⁵⁰Mn in the f7/2–p3/2–p1/2–f5/2 shell model with a quadrupole force

⁵⁰Mn is modelled as five protons and five neutrons outside an inert ⁴⁰Ca core, in the finite basis of the orbits 0f7/2, 1p3/2, 1p1/2 and 0f5/2 at ε = 0, 2.1, 4 and 6.5 MeV. They interact only through the force −0.12 MeV·(r₁r₂/b²)² P₂(cos θ₁₂) between distinct nucleons, for oscillator orbitals of length b. Bound the ground-state energy E, the lowest of 1.9×10⁷ levels.

Bounds are rounded outwards (lower ones down, upper ones up). Gaps come from the printed numbers, and each set of other percentages is rounded to sum to 100%, counting any unlisted rest.

Some diagonal elements of the interaction V, in MeV:
f7/2–f7/2, J = 0…7: −0.58, −0.47, −0.27, −0.03, 0.19, 0.30, 0.19, −0.27
f7/2–p3/2, J = 2…5: −0.33, 0.05, 0.49, −0.59 (T = 0) and −0.36, 0.18, 0.12, 0.27 (T = 1)
p3/2–p3/2, J = 0…3: −0.49, −0.10, 0.29, −0.10
Between J = 0 pairs in f7/2, p3/2, p1/2, f5/2, V ≈ [−0.58, −0.61, 0, −0.08; −0.61, −0.49, −0.69, −0.12; 0, −0.69, 0, −0.58; −0.08, −0.12, −0.58, −0.56].

Average over all determinants of protons (f7/2)⁵, neutrons (f7/2)⁵. Pair counts times means of the unrounded V, isospin 0 then 1, are 14.0625·(−0.0643) + 30.9375·0.0827 for f7/2–f7/2. With Σε = 0, this centroid gives E ≤ 1.66.

H is the sum over 45 pairs of V + (ε₁ + ε₂)/9, whose lowest eigenvalues, with their (J, T), are at least −1.088 (0, 1), −0.993 (1, 0), −0.910 (3, 0) and −0.842 (2, 1). So E ≥ 45·(−1.088) ≥ −48.96. By Yang's bound one pair state holds at most 10·32/(2·40) = 4 pairs, so filling the multiplets gives E ≥ 12·(−1.088) + 12·(−0.993) + 21·(−0.910) ≥ −44.09.

Minimizing ⟨H⟩ over two-body density matrices that obey necessary conditions gives a lower bound. Coupled to good angular momentum, the matrix has 195 entries. D, Q and G require ⟨O†O⟩ ≥ 0 for O = aa, a†a† and a†a, and T1 and T2 require ⟨O†O + OO†⟩ ≥ 0 for a†a†a† and a†a†a, in blocks labelled by the rank and isospin of O. Where a row's optimum clearly violates a block not yet imposed, one is named.
conditions | blocks, largest size | E ≥ | gap | violated eigenvalue | time
D | 14, 8 | −48.96 | 658% | G(1, 0): −3.6 | 40 ms
DQ | 28, 8 | −48.96 | 658% | G(1, 0): −3.6 | 80 ms
DG | 30, 13 | −12.93 | 118% | T2(5/2, 1/2): −0.16 | 0.2 s
DQG | 44, 13 | −12.93 | 118% | T2(5/2, 1/2): −0.16 | 0.2 s
+T1 | 63, 61 | −12.50 | 112% | T2(5/2, 1/2): −0.12 | 2 s
+T2 | 84, 183 | −9.11 | 61% | – | 33 s
From above, Hartree–Fock (0.5 s) gives −5.02. So −9.11 ≤ E ≤ −5.02 MeV, with the lower bound from the +T2 row, whose own certificate isn't printed. Gaps to that upper bound are shares of 6.68 MeV, the trial state's gain below the centroid, and include that state's own error.

In the trial state, the DQG certificate's squares make up its gap of 7.91 MeV (G 60%, D 40%). Of its 16 G blocks, these matter most. Listed, from unrounded values, are the lowest eigenvalue at the DQ optimum, the MeV lost if the block is dropped, its squares' value in the trial state, and the main transitions in its leading square.
block | eigenvalue | loss | value | transitions
(1, 0) | −3.63 | 5.4 | 1.16 | 43% f5/2→f5/2, 36% f7/2→f7/2, 13% f5/2→f7/2
(1, 1) | −0.91 | 1.4 | 0.61 | 43% f7/2→f7/2, 26% f5/2→p3/2, 19% p3/2→p3/2
(2, 1) | −0.79 | 1.1 | 0.92 | 25% f7/2→f7/2, 16% f5/2→p1/2, 15% f5/2→f7/2
(3, 1) | −0.91 | 0.86 | 0.61 | 26% f5/2→f7/2, 26% p1/2→f7/2, 19% p3/2→p3/2
(3, 0) | −3.63 | 0.84 | 0.47 | 22% p3/2→p3/2, 20% p1/2→f7/2, 17% p3/2→f7/2
(0, 1) | 0.07 | 0.69 | 0.09 | 56% f5/2→f5/2, 23% f7/2→f7/2, 15% p3/2→p3/2
(2, 0) | −3.17 | 0.46 | 0.41 | 56% f5/2→f7/2, 12% p1/2→p3/2, 11% p3/2→f7/2
(5, 1) | −0.79 | 0.061 | 0.31 | 41% p3/2→f7/2, 23% f5/2→f7/2, 22% f7/2→p3/2

The orbits' occupations (uncertified), and the number of pairs in the fullest J = 0 isotriplet, with I the total spin:
optimum | f7/2 | p3/2 | p1/2 | f5/2 | pairs | ⟨I²⟩
DQ | 5.55 | 3.63 | 0.63 | 0.20 | 45.00 | −825.2
DQG | 6.83 | 2.37 | 0.48 | 0.32 | 2.15 | 1.5
+T1 | 6.38 | 2.23 | 0.83 | 0.55 | 1.93 | 1.1
+T2 | 7.40 | 1.85 | 0.47 | 0.28 | 1.27 | 1.1
Hartree–Fock | 8.28 | 1.47 | 0.12 | 0.13 | 1.12 | 39.0

With ⟨H⟩ ≤ −5.01 (just above the upper bound) added, the last rung proves that the lowest state has, on average, 4.53 to 9.81 nucleons in f7/2, 0.16 to 4.41 in p3/2, 0.00 to 2.37 in p1/2 and 0.00 to 1.85 in f5/2. So f7/2 holds at least 0.19 fewer than the 10 of simple filling.